Ground-state bootstrap of a Kerr oscillator with two- and four-photon driving

A bosonic mode a has, with no cut-off on the number of quanta,
  H = a†²a² − 3a†a + 2(a†² + a²) + 0.1(a†⁴ + a⁴) − 0.25(a†²a + a†a²).
Bound its lowest eigenvalue E₀ on both sides.

Bounds, including derived ones, are rounded outwards (lower ones down, upper ones up). Widths and growth factors come from the printed numbers, and keep two significant digits.

Means are taken in a ground state, averaged over complex conjugation, so they are real. The equation of motion is
  [a, H] = 0.4a†³ + 2a†a² − 0.5a†a − 0.25a² + 4a† − 3a
For y(m, n) = ⟨a†ᵐaⁿ⟩, stationarity is the recursion
  −0.4n y(m + 3, n − 1) + 2(m − n) y(m + 1, n + 1) + 0.4m y(m − 1, n + 3) − 0.25(m − 2n) y(m + 1, n) − 0.25(2m − n) y(m, n + 1) − 0.6n(n − 1) y(m + 2, n − 2) − 4n y(m + 1, n − 1) + (m − n)(m + n − 4) y(m, n) + 4m y(m − 1, n + 1) + 0.6m(m − 1) y(m − 2, n + 2) + 0.25n(n − 1) y(m, n − 1) − 0.25m(m − 1) y(m − 1, n) − 0.4n(n − 2)(n − 1) y(m + 1, n − 3) − 2n(n − 1) y(m, n − 2) + 2m(m − 1) y(m − 2, n) + 0.4m(m − 2)(m − 1) y(m − 3, n + 1) − 0.1n(n − 3)(n − 2)(n − 1) y(m, n − 4) + 0.1m(m − 3)(m − 2)(m − 1) y(m − 4, n) = 0
Some of its first cases, as ⟨[O, H]⟩ = 0, are
  O = a: 0.4⟨a³⟩ + 2⟨a†a²⟩ − 0.25⟨a²⟩ − 0.5⟨a†a⟩ + ⟨a⟩ = 0
  O = a²: 4.8⟨a†a³⟩ − 0.5⟨a³⟩ − ⟨a†a²⟩ − 2.8⟨a²⟩ + 8⟨a†a⟩ − 0.5⟨a⟩ + 4 = 0
  O = a†a²: −0.4⟨a⁵⟩ + 0.8⟨a†a⁴⟩ + 2⟨a†²a³⟩ − 0.75⟨a†²a²⟩ − 2.8⟨a³⟩ + 7⟨a†a²⟩ − 0.5⟨a†a⟩ + 4⟨a⟩ = 0
  O = a³: 6⟨a†a⁴⟩ + 1.2⟨a†²a³⟩ − 0.75⟨a⁴⟩ − 1.5⟨a†a³⟩ − 3⟨a³⟩ + 15.6⟨a†a²⟩ − 1.5⟨a²⟩ + 14.4⟨a⟩ = 0
No operator lowers the ground energy, so ⟨O†[H, O]⟩ ≥ 0:
  O = a: −0.4⟨a⁴⟩ − 2⟨a†²a²⟩ + 0.75⟨a†a²⟩ − 4⟨a²⟩ + 3⟨a†a⟩ ≥ 0
  O = a†: 0.4⟨a⁴⟩ + 2⟨a†²a²⟩ − 0.75⟨a†a²⟩ + 4⟨a²⟩ + ⟨a†a⟩ − ⟨a⟩ − 3 ≥ 0
  O = a†a: −1.6⟨a⁴⟩ + 0.25⟨a†a²⟩ − 8⟨a²⟩ ≥ 0
  O = a²: −0.8⟨a†a⁵⟩ − 4⟨a†³a³⟩ + 1.5⟨a†²a³⟩ − 1.2⟨a⁴⟩ − 8⟨a†a³⟩ + 4⟨a†²a²⟩ + 0.5⟨a†a²⟩ − 4⟨a²⟩ ≥ 0
  O = a†²: 0.8⟨a†a⁵⟩ + 4⟨a†³a³⟩ − 1.5⟨a†²a³⟩ + 2.8⟨a⁴⟩ + 8⟨a†a³⟩ + 20⟨a†²a²⟩ − 7.5⟨a†a²⟩ + 20⟨a²⟩ + 8⟨a†a⟩ − 6⟨a⟩ − 8 ≥ 0

For a short certificate, H equals −11.84 + v†Gv, where the positive pivots of G's Gaussian elimination show that it is a sum of squares:
  v = (a², a†a, a†², a, a†, 1), G = [0.3907, −0.1, 0.1, −0.095, 0.034, 1.71; −0.1, 0.553, 0.1, −0.0168, −0.12, −1.92; 0.1, 0.1, 0.0563, −0.034, −0.0182, 0.086; −0.095, −0.0168, −0.034, 0.0314, 0.004, −0.304; 0.034, −0.12, −0.0182, 0.004, 0.0304, 0.4604; 1.71, −1.92, 0.086, −0.304, 0.4604, 11.697], pivots ≈ 0.39, 0.53, 8.0×10⁻⁴, 0.0051, 0.0011, 0.037
So E₀ ≥ −11.84.

By themselves, squares O†O with O above degree 2 add nothing, since their leading terms can't cancel. They count in the rows that impose both ⟨O†O⟩ ≥ 0 and ⟨O†[H, O]⟩ ≥ 0. The table has the least and greatest ⟨H⟩ that the constraints allow, for all O up to a degree, from exactly checked semidefinite duals. The width between them is relative to 0.861, the best upper bound's gain over the best coherent state, whose energy is about −10.371.

constraints | free moments | lower | upper | width | seconds
squares only | 8 | −11.768 | none | — | 0.01
both, degree 2 | 9 | −11.768 | −3.647 | 9.4 | 0.02
both, degree 3 | 12 | −11.583 | −8.674 | 3.4 | 0.04
both, degree 4 | 15 | −11.2391 | −11.116 | 0.14 | 0.06
both, degree 5 | 18 | −11.2323689 | −11.2263 | 0.0070 | 0.1
both, degree 6 | 21 | −11.232365386 | −11.2310 | 0.0016 | 0.4
both, degree 7 | 24 | −11.232365385 | −11.232365384 | 1.2×10⁻⁹ | 0.7

A trial state with 70 oscillator states gives E₀ ≤ −11.232365384. With constraints left out at degree 5, each bound's distance from the opposite end of the best interval, [−11.232365385, −11.232365384], grows by the factor in brackets:

restriction | lower | upper
O above degree 2 only annihilates | −11.623 (×1.1×10⁵) | −4.583 (×1100)
O above degree 2 has at most one creation operator | −11.619 (×1.1×10⁵) | −5.155 (×1000)
⟨O†[H, O]⟩ ≥ 0 only to degree 4, stationarity kept | −11.232447 (×23) | −11.2256 (×1.1)
⟨O†O⟩ only to degree 4 | −11.23253 (×47) | −11.2262 (×1.0)

With ⟨H⟩ at most the trial state's energy, the constraints bound other means, beside uncertified values.

mean of | certified at degree 5 | an optimum with squares only
a†a | [3.34147, 3.34151] | 3.52
a†²a² | [9.76651, 9.76664] | 9.94
a† + a | [0.37751, 0.37752] | 0.46
a†² + a² | [−5.68514, −5.68511] | −5.47

The best coherent state, rounded to a = 0.2 + 1.7i, gives E₀ ≤ −10.366. On the Fock states |2⟩, |3⟩, |4⟩, |5⟩, |6⟩,
  H = [−4, −0.5√3, 4√3, 0, 0.6√10; −0.5√3, −3, −1.5, 4√5, 0; 4√3, −1.5, 0, −√5, 2√30; 0, 4√5, −√5, 5, −1.25√6; 0.6√10, 0, 2√30, −1.25√6, 12],
and the vector (−0.9, 0.05, 1, 0.03, −0.4) gives E₀ ≤ −10.79. The ratio ⟨a†²a²⟩/⟨a†a⟩² is in [0.8746, 0.8748], so the number distribution is narrower than Poisson's.